Testing six moments of two qubits

X, Y, Z are Pauli matrices. Does any state have these means?
  (a) ⟨X₁⟩ = 0, ⟨X₂⟩ = −0.6, ⟨X₁X₂⟩ = −0.2, ⟨X₁Z₂⟩ = −0.8, ⟨Y₁Y₂⟩ = 0.8, ⟨Z₁Z₂⟩ = 0
  (b) ⟨X₁⟩ = 0.8, ⟨X₂⟩ = 0.8, ⟨X₁X₂⟩ = 1, ⟨X₁Z₂⟩ = 0, ⟨Y₁Y₂⟩ = 0.6, ⟨Z₁Z₂⟩ = −0.6
  (c) ⟨X₁⟩ = −0.9, ⟨X₂⟩ = 0.9, ⟨X₁X₂⟩ = −0.7, ⟨X₁Z₂⟩ = −0.1, ⟨Y₁Y₂⟩ = −0.2, ⟨Z₁Z₂⟩ = −0.3
  (d) ⟨X₁⟩ = 0.6, ⟨X₂⟩ = −0.8, ⟨X₁X₂⟩ = −1, ⟨X₁Z₂⟩ = 0, ⟨Y₁Y₂⟩ = 0.6, ⟨Z₁Z₂⟩ = 0.6

(a) For A = x₁ + x₂·X₂ + x₃·X₁X₂ + x₄·X₁Z₂ + x₅·Z₁Z₂ with real x, every state has ⟨A†A⟩ = xᵀMx ≥ 0. Here Mᵢⱼ is the real part of ⟨Oᵢ†Oⱼ⟩, for the operators O in A:
  M₁₁ = 1; M₁₂ = ⟨X₂⟩; M₁₃ = ⟨X₁X₂⟩; M₁₄ = ⟨X₁Z₂⟩; M₁₅ = ⟨Z₁Z₂⟩
  M₂₂ = 1; M₂₃ = ⟨X₁⟩; M₂₄ = 0; M₂₅ = 0
  M₃₃ = 1; M₃₄ = 0; M₃₅ = −⟨Y₁Y₂⟩
  M₄₄ = 1; M₄₅ = 0
  M₅₅ = 1
With the given numbers, M = [[1, −0.6, −0.2, −0.8, 0], [−0.6, 1, 0, 0, 0], [−0.2, 0, 1, 0, −0.8], [−0.8, 0, 0, 1, 0], [0, 0, −0.8, 0, 1]]. No principal 2 × 2 minor is negative. Completing squares,
  5xᵀMx = (1/5)(−3x₁ + 5x₂)² + (1/5)(−4x₁ + 5x₄)² + (1/5)(−4x₃ + 5x₅)² + (1/45)(−5x₁ + 9x₃)² − (5/9)x₁².

The squared forms are independent, so a negative coefficient makes xᵀMx negative for some x, and no state has these means. For example, A = 2 + X₂ + X₁X₂ + 2X₁Z₂ + Z₁Z₂ demands 11 + 4⟨X₂⟩ + 4⟨X₁X₂⟩ + 8⟨X₁Z₂⟩ + 4⟨Z₁Z₂⟩ + 2⟨X₁⟩ − 2⟨Y₁Y₂⟩ ≥ 0, but 11 + 4·(−0.6) + 4·(−0.2) + 8·(−0.8) − 2·0.8 = −0.2.

(b) With the given numbers, M = [[1, 0.8, 1, 0, −0.6], [0.8, 1, 0.8, 0, 0], [1, 0.8, 1, 0, −0.6], [0, 0, 0, 1, 0], [−0.6, 0, −0.6, 0, 1]]. Completing squares,
  5xᵀMx = 5x₄² + (1/5)(4x₁ + 5x₂ + 4x₃)² + (1/5)(3x₁ + 3x₃ − 5x₅)².

No square has a negative coefficient, which proves nothing by itself. But the means are those of |↑↑⟩ + 2|↑↓⟩ + 2|↓↑⟩ + |↓↓⟩ (with Z = 1 on ↑), of squared norm 10.

(c) With the given numbers, M = [[1, 0.9, −0.7, −0.1, −0.3], [0.9, 1, −0.9, 0, 0], [−0.7, −0.9, 1, 0, 0.2], [−0.1, 0, 0, 1, 0], [−0.3, 0, 0.2, 0, 1]]. Completing squares,
  10xᵀMx = (1/10)(−x₁ + 10x₄)² + (1/10)(9x₁ + 10x₂ − 9x₃)² + (1/10)(−3x₁ + 2x₃ + 10x₅)² + (1/90)(9x₁ + 17x₃)² − (77/45)x₃².

No state has these means: A = 2 − 4X₂ − 2X₁X₂ + Z₁Z₂ demands 25 − 16⟨X₂⟩ − 8⟨X₁X₂⟩ + 4⟨Z₁Z₂⟩ + 16⟨X₁⟩ + 4⟨Y₁Y₂⟩ ≥ 0, but 25 − 16·0.9 − 8·(−0.7) + 4·(−0.3) + 16·(−0.9) + 4·(−0.2) = −0.2.

(d) With the given numbers, M = [[1, −0.8, −1, 0, 0.6], [−0.8, 1, 0.6, 0, 0], [−1, 0.6, 1, 0, −0.6], [0, 0, 0, 1, 0], [0.6, 0, −0.6, 0, 1]]. Completing squares,
  5xᵀMx = 5x₄² + (1/5)(−4x₁ + 5x₂ + 3x₃)² + (1/5)(3x₁ − 3x₃ + 5x₅)² + (1/35)(−4x₁ + 7x₃)² − (16/35)x₁².

No state has these means: A = 2 + X₂ + X₁X₂ − Z₁Z₂ demands 7 + 4⟨X₂⟩ + 4⟨X₁X₂⟩ − 4⟨Z₁Z₂⟩ + 2⟨X₁⟩ + 2⟨Y₁Y₂⟩ ≥ 0, but 7 + 4·(−0.8) + 4·(−1) − 4·0.6 + 2·0.6 + 2·0.6 = −0.2.